Moment hierarchy for a compass–Heisenberg-type model on the body-centred tetragonal lattice, K = (1, 1), J = 0.2

Spins 1/2 with Pauli matrices σ = (X, Y, Z) sit on the infinite body-centred tetragonal lattice (square layers, each over the squares' centres of the last). Its 3D cell has one site (A), and A(0,0,1) is A shifted by (0,0,1) cells. Each cell's six bonds form two classes of equivalent bonds:
class 1, K₁ = 1: x-bonds A–A(0,0,1), A–A(1,−1,0) (in a layer, making sheets)
class 2, K₂ = 1: y-bonds A–A(1,0,0), A–A(0,1,1); z-bonds A–A(0,1,0), A–A(1,0,1) (between layers, making a connected net)
At these couplings classes 1 and 2 are also equivalent to each other, but only symmetries that keep each class are used.
H = Σ K σᵞᵢσᵞⱼ + J Σ σᵢ·σⱼ counts each bond once, with J = 0.2. Here γ is the bond's own axis. Bound the ground-state energy per site, e.

Bounds and proved ranges are rounded outwards (lower ends down, upper ends up). Gaps and percentages come from the printed numbers.

Let k₁, k₂ be the means of ⟨σᵞσᵞ⟩ over each class and c₁, c₂ those of ⟨σ·σ⟩ over each class. Then e = 2k₁ + 4k₂ + 0.4 c₁ + 0.8 c₂. A symmetry that permutes the bonds' axes permutes X, Y and Z with them, by a rotation that includes time reversal if the permutation is odd. One bond is diagonal in Bell states, with levels −1.6, −0.8, 1.2, 1.2. Term by term, e ≥ −6 × 1.6 = −9.6000.

Any state bounds e from above. These repeat a unit along the given cell vectors, perhaps with commuting or disjoint gates on top, so that interval arithmetic can evaluate them on the infinite lattice.
optimized unit | repeated by | e ≤
two unentangled spins | (1,1,1) (1,−1,0) (0,0,1) | −2.4 + 10⁻⁶
two spins with 12 commuting gates exp(−iθSᶻSᶻ), one a bond, in local axes | (1,1,1) (1,−1,0) (0,0,1) | −2.7063
one 14-site cluster | (2,−1,−1) (1,0,2) (0,3,1) | −2.5573
one 12-site cluster joined by three 4-site gates | (2,0,0) (1,−2,1) (0,2,2) | −2.6321

The matrix ⟨P†Q⟩ over any list of operators is positive semidefinite in every state. A ground state averaged over symmetries keeps its energy, so entries can be equated under translations and 16 point operations, and many vanish or coincide by spin symmetries and time reversal. Optimizing over the remaining entries, or moments, is a semidefinite program, whose dual certificate is verified in interval arithmetic. The list is centred on A, with 1 included, and reach is the sum of an operator's sites' distances from the centre, in bonds. For example, with A, A(0,0,1), A(1,0,0), A(0,1,0) as sites 0 to 3, the matrix's real part includes
P \ Q | X₀ | X₁ | X₂ | iZ₀Y₂ | iZ₀Y₃
X₀ | 1 | k₁ | ⟨X₀X₂⟩ | k₂ | ⟨Y₀Y₃⟩
X₁ | k₁ | 1 | ⟨X₁X₂⟩ | 0 | 0
X₂ | ⟨X₀X₂⟩ | ⟨X₁X₂⟩ | 1 | −⟨Y₀Y₃⟩ | 0
iZ₀Y₂ | k₂ | 0 | −⟨Y₀Y₃⟩ | 1 | ⟨Y₂Y₃⟩
iZ₀Y₃ | ⟨Y₀Y₃⟩ | 0 | 0 | ⟨Y₂Y₃⟩ | 1

rung | operators added (how many) | moments | e ≥ | relative gap to −2.7063 | uncertified k₁, k₂, c₁, c₂ | seconds
1 | X, Y, Z to reach 1 (39); H's own bond strings to reach 1 (36) | 20 | −3.7131 | 37% | −0.51, −0.51, −0.54, −0.54 | <0.1
2 | X, Y, Z to reach 3 (441); H's own bond strings to reach 2 (108) | 443 | −3.7131 | 37% | −0.51, −0.51, −0.54, −0.54 | 0.9
3 | other Pauli strings on bonds to reach 2 (216) | 687 | −3.0730 | 14% | −0.42, −0.42, −0.46, −0.46 | 2
4 | H's own bond strings to reach 3 (360); other Pauli strings on bonds to reach 3 (720) | 2844 | −3.0431 | 12% | −0.42, −0.42, −0.45, −0.45 | 22
Here and below, a list inherits the bound of any list that it contains, where that is higher than its own solve gave.

Starting from rung 3's −3.0730, each group of operators is either dropped or extended by one shell, and the extensions' gains were used to choose rung 4:
operators | e ≥ if dropped | next reach (how many) | moments | e ≥ if extended
X, Y, Z | −3.7131 | not run | – | –
H's own bond strings | −3.0731 | 3 (360) | 1597 | −3.0730
other Pauli strings on bonds | −3.7131 | 3 (720) | 1934 | −3.0431
Of the extensions that were run, that of other Pauli strings on bonds gains most, 0.0299 or 8.2% of that rung's gap.

Rung 4 raises the −9.6000 found by hand to −3.0431, with a separate certificate that isn't printed. So −3.0431 ≤ e ≤ −2.7063, which is 0.3063 to 0.6431 below the unentangled state's −2.4. Diagonalizing 15 sites with periods (2,1,2) (2,−1,−1) (1,−2,1) gives an uncertified −1.8257, which the upper bound rules out for the infinite lattice. Minimizing and maximizing a mean under rung 3 and e ≤ −2.7063 bounds it too.
symmetry-averaged mean | rung 4, uncertified | best trial state | proved range
k₁ | −0.417 | −0.090 | −0.959 to 0.028
k₂ | −0.417 | −0.511 | −0.566 to −0.075
c₁ | −0.452 | 0.911 | not run
c₂ | −0.452 | −1.058 | −1.174 to 0.092

At other values of J, rung 3 and a state with commuting gates, its repeating unit and angles chosen afresh for each row, give these bounds, beside the rung's uncertified means:
J | e ≥ | e ≤ | relative gap | k₁ | k₂ | c₁ | c₂
−0.4 | −1.7235 | −1.4755 | 17% | −0.35 | −0.35 | −0.17 | −0.17
−0.2 | −2.0676 | −1.8194 | 14% | −0.42 | −0.42 | −0.36 | −0.36
0 | −2.5423 | −2.2394 | 14% | −0.42 | −0.42 | −0.42 | −0.42
0.4 | −3.6366 | −3.1982 | 14% | −0.41 | −0.41 | −0.48 | −0.48
0.6 | −4.2221 | −3.7037 | 14% | −0.41 | −0.41 | −0.50 | −0.50
1 | −5.4370 | −4.7370 | 15% | −0.39 | −0.39 | −0.52 | −0.52